Stark shift of 2-oxazoline at 10 kV/cm

Treat 2-oxazoline (SMILES C1=NCCO1) as a rigid rotor with principal axes a, b and c, ignoring nuclear spin. Its calculated dipole (B3LYP/def2-SVPD) is 1.18 D along the a axis and 1.31 D along the b axis. With no angular momentum about the field, a state is a function of the field's direction n = (x, y, z) in the frame (a, b, c). In GHz, with its rounded rotational constants, a coupling of 0.5034 per D·kV/cm and L = −i n×∇ on the unit sphere,

H = 8.5 L_x² + 8.135 L_y² + 4.387 L_z² − 5.94x − 6.59y.

Bound its lowest eigenvalue E, and how well 10 kV/cm orients the dipole. All claims are about this model, not about experiment.

Bounds, including derived ones and any figure marked "at least", are rounded outwards (lower ones down, upper ones up), and the field term's minimum is rounded down. Gaps and percentages come from the printed bounds.

The field term alone gives E ≥ −8.87197. To use the kinetic energy, take Barta's bound E ≥ min Hψ/ψ with ψ = exp(k·n). The linear part of this local energy is (12.522k_x − 5.94)x + (12.887k_y − 6.59)y, when k_z = 0, and the rest is −8.5(n×k)_x² − 8.135(n×k)_y² − 4.387(n×k)_z². Cancelling the linear part, with k ≈ (0.474, 0.511, 0), proves E ≥ −4.06. The better choice k = (0.35, 0.38, 0) has

Hψ/ψ ≈ −1.5573x − 1.6929y − 0.6335x² + 1.1669xy − 0.5374y² − 2.2239z².

Add 2.224(x² + y² + z² − 1), which is zero, and complete the squares:

1.591(x + 0.3668y − 0.4896)² + 1.473(y − 0.3809)² + 6.25×10⁻⁵ z² − 2.8188.

Done in exact fractions, this gives E ≥ −2.819.

From above, k = (0.43, 0.46, 0) has |⟨n⟩| = coth 2|k| − 1/(2|k|) = 0.381191, with |k| = 0.629682, and energy (0.381191/0.629682)(6.261·0.43² + 6.4435·0.46² − 5.94·0.43 − 6.59·0.46). Hence E ≤ −1.855.

For a convergent ladder, keep the spherical harmonics up to J, and within the rest replace the field term by its minimum, about −8.87197. That lowers H and leaves only shell J + 1 coupled; higher shells lie above 4.387(J + 2)(J + 3) − 8.87197. At J = 0 the coupled levels solve E = −5.94²/[3(3.650 − E)] − 6.59²/[3(4.015 − E)], the rest of shell 1 lies at 7.763, and the bound is the least of all these.

J | lower | Ritz (upper) | gap/|E| | time
0 | −3.6 | 0 | 193% | 4 ms
1 | −1.887 | −1.806 | 4.3% | 5 ms
2 | −1.86783 | −1.86730 | 0.028% | 6 ms
3 | −1.8677629 | −1.8677615 | 7.5×10⁻⁵% | 7 ms
4 | −1.8677628 | −1.8677627 | 5.4×10⁻⁶% | 7 ms

So the exponentials miss E by 51% from below and 0.68% from above, and the ladder passes them at J = 1 and J = 2. Second-order perturbation theory, −(5.94²/12.522 + 6.59²/12.887)/3 = −2.063, is too low by at least 0.19. Harmonic libration about the field, with quanta 8.823 and 12.16, gives half their sum less 8.87197, or 1.62, too high by at least 3.4. Taken alone, the dipole along a gives [−0.89343, −0.89342] and the dipole along b gives [−1.0608, −1.0607]; their sum is too low by at least 0.086.

E is concave in the field, and its slope against the relative field is −√(5.94² + 6.59²)⟨cos⟩, for the angle between dipole and field. At 9.9 and 10.1 kV/cm it is at least −1.83369 and −1.90208, against at most −1.86776 midway. So (−1.83369 + 1.86776)/0.01 ≤ √(5.94² + 6.59²)⟨cos⟩ ≤ (−1.86776 + 1.90208)/0.01, and for 2-oxazoline ⟨cos⟩ lies in [0.3840, 0.3869]. The last Ritz state has ⟨n⟩ = (0.262, 0.283, 0), uncertified, for a dipole along (0.67, 0.743, 0). The next eigenvalue of this H, 12.522 above E without a field, lies in [11.94954, 11.94955] by the last row's matrices, which is 13.8173 to 13.8174 above it.

Gaps and ratios use the printed bounds unless stated. Intermediate decimals and uncertified values are each rounded from full precision. The comparisons with E use the table's best bounds, which are tighter than the worked exponentials'.